Bounds on ground-state correlations in the attractive Hubbard model on the chain of edge-sharing hexagons at n = 1/2

Spin-½ electrons move on an infinite one-dimensional lattice with sites A, B, C and D in each cell. Each cell's bonds, with the far end's cell offset in brackets, are of two types:
  α (legs): A–B, C–D, B–A(1), D–C(1), with t = 1
  β (rungs): A–C, with t = 1.5
Coordination numbers are 3 for A and C, and 2 for B and D.

  H = −Σ_bonds t T_ij + Σ_sites U d_i,

with T_ij = Σ_σ (c†_iσ c_jσ + h.c.), n_i = n_i↑ + n_i↓ and d_i = n_i↑ n_i↓. Here U = −2. There are n = 1/2 electrons per site, or 2 per cell, and e is the ground-state energy per site. What can be proved about ⟨d(B0)⟩ and ⟨T(A0,B0)⟩ and about other local means, in any ground state averaged over the translations and point symmetries of H? Sites are named by position, so B1 is site B of cell 1.

Bounds and proved ranges are rounded outwards (lower ends down, upper ends up), and a tiny safety margin can shift even round values. Percentages and ratios come from the printed numbers.

Averaging also over spin rotations changes none of the means bounded here. The state's expectation values (moments) have the given density, and obey four more kinds of constraint. Minimizing and maximizing a mean over all symmetric moments that do so is a semidefinite program, whose dual certifies the range.

Positivity: ⟨O†O⟩ ≥ 0 for every O on one bond, and for all linear combinations of the following. Operators are taken from windows: those of radius 0 to 4, counted in bonds, around the site B0 hold 1, 3, 7, 12 and 16 sites. The largest supplies c_i; b_i. That of radius 2 supplies S_i; {n_i, n_i²}; c_i c_i; c†_i c_j; c_i c_j; ñ_i c_j; S_i c_j; c†_i c_j c_j; S_i S_j. Here a pair i, j is a bond; ñ_i = n_i − 1; b_iσ = (2n_i,−σ − 1)c_iσ; S is the spin. Adjoints and all spin components are included. These involve 707 moments and give e ≥ −1.3552.

Energy: a ground state lies below every trial state. Uncorrelated sites, filled at random so as to minimize just the on-site terms, have energy −0.5. A Hartree–Fock state with no appreciable local spins and about equal densities on equivalent sites gives e ≤ −1.3105. Matrix-product states of bond dimension 16, 40 and 100 give e ≤ −1.3416, −1.3430 and −1.3431. So the moments' energy is held below −1.3431.

Stationarity: ⟨[H, O]⟩ = 0 for every number-conserving O. A search among O of low degree gave 37 independent equations with no new moments, raising the bound to −1.3538. Of four simple examples, the three most violated without stationarity follow. We write P_ij = c†_i↑ c†_i↓ c_j↓ c_j↑ + h.c., X_ij = Σ_σ (c†_iσ c_jσ + h.c.) n_i,−σ, Y_ij = Σ_σ (c†_iσ c_jσ + h.c.)(n_i,−σ − n_j,−σ)², S_ij = ½ c†_i σ c_j + h.c. (σ being the Pauli matrices) and R_kij = c†_k↑ c†_k↓ (c_i↓ c_j↑ + c_j↓ c_i↑) + h.c.
O = Σ_σ c†_iσ c_jσ − h.c., with i = B1, j = A1, gives after merging equivalent terms
  −2⟨n(A1)⟩ + 2⟨n(B1)⟩ + 2⟨X(A1,B1)⟩ − 2⟨X(B1,A1)⟩ + 1.5⟨T(B1,C1)⟩ − ⟨T(A1,A2)⟩ + ⟨T(B0,B1)⟩ = 0.
From the best trial state's unrounded means these terms are about −1.661, 0.339, 0.514, −0.131, 0.714, 0.101 and 0.124, which cancel to three decimals. Without stationarity, the moments found at the lowest and highest ⟨d(B0)⟩ make it −0.09 and 0.20.
O = Σ_σ n_i,−σ c†_iσ c_jσ − h.c., with i = B1, j = A1, gives after merging equivalent terms
  4⟨d(B1)⟩ − ⟨n(A1) n(B1)⟩ + 4⟨S(A1)·S(B1)⟩ + 2⟨P(A1,B1)⟩ + ⟨X(A1,B1)⟩ − ⟨X(B1,A1)⟩ − ⟨Y(A1,B1)⟩ + 1.5⟨X(B1,C1)⟩ + ⟨X(B0,B1)⟩ − 0.5⟨n(B1) T(A1,A2)⟩ + 2⟨S(B1)·S(A1,A2)⟩ + ⟨R(B1,A1,A2)⟩ = 0.
From the best trial state's unrounded means these terms are about 0.07, −0.11, −0.11, 0.14, 0.26, −0.07, −0.30, 0.08, 0.02, 0.04, −0.09 and 0.07, which cancel to two decimals. Without stationarity, the moments found at the lowest and highest ⟨d(B0)⟩ make it −0.10 and 0.18.
O = Σ_σ n_i,−σ c†_iσ c_jσ − h.c., with i = C0, j = A0, gives after merging equivalent terms
  6⟨d(A0)⟩ − 1.5⟨n(A0) n(C0)⟩ + 6⟨S(A0)·S(C0)⟩ + 3⟨P(A0,C0)⟩ − ⟨Y(A0,C0)⟩ + 2⟨X(A0,D0)⟩ − ⟨n(C0) T(A0,D0)⟩ + 4⟨S(C0)·S(A0,D0)⟩ + 2⟨R(C0,A0,D0)⟩ = 0.
From the best trial state's unrounded means these terms are about 1.38, −0.37, −1.09, 1.38, −1.34, 0.40, −0.19, −0.57 and 0.40, which cancel to two decimals. Without stationarity, the moments found at the lowest and highest ⟨d(B0)⟩ make it 0.01 and 0.04.

Stability: the state is a ground state of H − μN for some chemical potential μ, so ⟨O†[H − μN, O]⟩ ≥ 0. This is imposed for linear combinations of one-site operators from the window of radius 2. Since μ is unknown, they have to conserve N. For Hermitian O it is the sum rule ⟨[O, [H, O]]⟩ ≥ 0:
  O = d(B0) gives 2⟨X(B0,A0)⟩ ≥ 0;
  O = n(B0) gives 2⟨T(A0,B0)⟩ ≥ 0.

The table has the proved ranges as constraints are added, and then as some are weakened again.
constraints | ⟨d(B0)⟩ | ⟨T(A0,B0)⟩ | seconds
single bonds and energy | 0.0000 to 0.3252 | 0.331 to 1.001 | 0.1
positivity and energy | 0.0064 to 0.0780 | 0.459 to 0.675 | 3
+ stationarity | 0.0106 to 0.0561 | 0.493 to 0.643 | 3
+ stability | 0.0106 to 0.0561 | 0.493 to 0.643 | 3
all four, with the mean-field ceiling −1.3105 | 0.0029 to 0.0918 | 0.452 to 0.736 | 3
no energy ceiling | 0.0000 to 0.3804 | −0.001 to 0.847 | 2
no energy ceiling and no stability | 0.0000 to 0.3837 | −0.851 to 0.847 | 3
For ⟨d(B0)⟩, stationarity narrows the range by 36%. With no ceiling it is 8.4 times as wide. For ⟨T(A0,B0)⟩, stationarity narrows the range by 31%. With no ceiling it is 5.7 times as wide, and there stability cuts 50% of the range.

With all constraints, the proved ranges are these, beside uncertified values.
mean | bonds apart | proved range | best trial state | mean field
⟨n(B0)⟩ | 0 | 0.160 to 0.280 | 0.170 | 0.166
⟨n(A0)⟩ | 0 | 0.720 to 0.840 | 0.830 | 0.834
⟨d(B0)⟩ | 0 | 0.0106 to 0.0561 | 0.0164 | 0.0069
⟨d(A0)⟩ | 0 | 0.191 to 0.239 | 0.230 | 0.174
⟨T(A0,B0)⟩ | 1 | 0.493 to 0.643 | 0.503 | 0.505
⟨T(A0,C0)⟩ | 1 | 1.205 to 1.606 | 1.582 | 1.667
⟨T(B0,B1)⟩ | 2 | 0.082 to 0.301 | 0.124 | 0.120
⟨T(B0,C0)⟩ | 2 | 0.367 to 0.500 | 0.476 | 0.505
⟨S(A0)·S(B0)⟩ | 1 | −0.049 to −0.019 | −0.026 | −0.024
⟨S(A0)·S(C0)⟩ | 1 | −0.192 to −0.119 | −0.182 | −0.261
⟨S(A0)·S(A1)⟩ | 2 | −0.062 to 0.056 | −0.001 | −0.001
⟨S(B0)·S(B1)⟩ | 2 | −0.036 to 0.030 | −0.002 | −0.001
⟨n(A0) n(C0)⟩ | 1 | 0.187 to 0.340 | 0.245 | 0.347
⟨n(A0) n(B0)⟩ | 1 | 0.071 to 0.195 | 0.110 | 0.107
⟨P(A0,B0)⟩ | 1 | 0.035 to 0.164 | 0.070 | 0.032
⟨P(A0,C0)⟩ | 1 | 0.281 to 0.474 | 0.459 | 0.347

The sign of the spin correlation is antiferromagnetic for ⟨S(A0)·S(B0)⟩ and ⟨S(A0)·S(C0)⟩, and left open for ⟨S(A0)·S(A1)⟩ and ⟨S(B0)·S(B1)⟩. The ranges prove, for instance, ⟨n(A0)⟩ > ⟨n(B0)⟩, ⟨d(A0)⟩ > ⟨d(B0)⟩, ⟨T(A0,C0)⟩ > ⟨T(A0,B0)⟩ and ⟨T(B0,C0)⟩ > ⟨T(B0,B1)⟩. They exclude the mean-field value of 7 of these means. The energy itself is known to 1.3% of the 0.8431 gained over the uncorrelated sites: −1.3538 ≤ e ≤ −1.3431.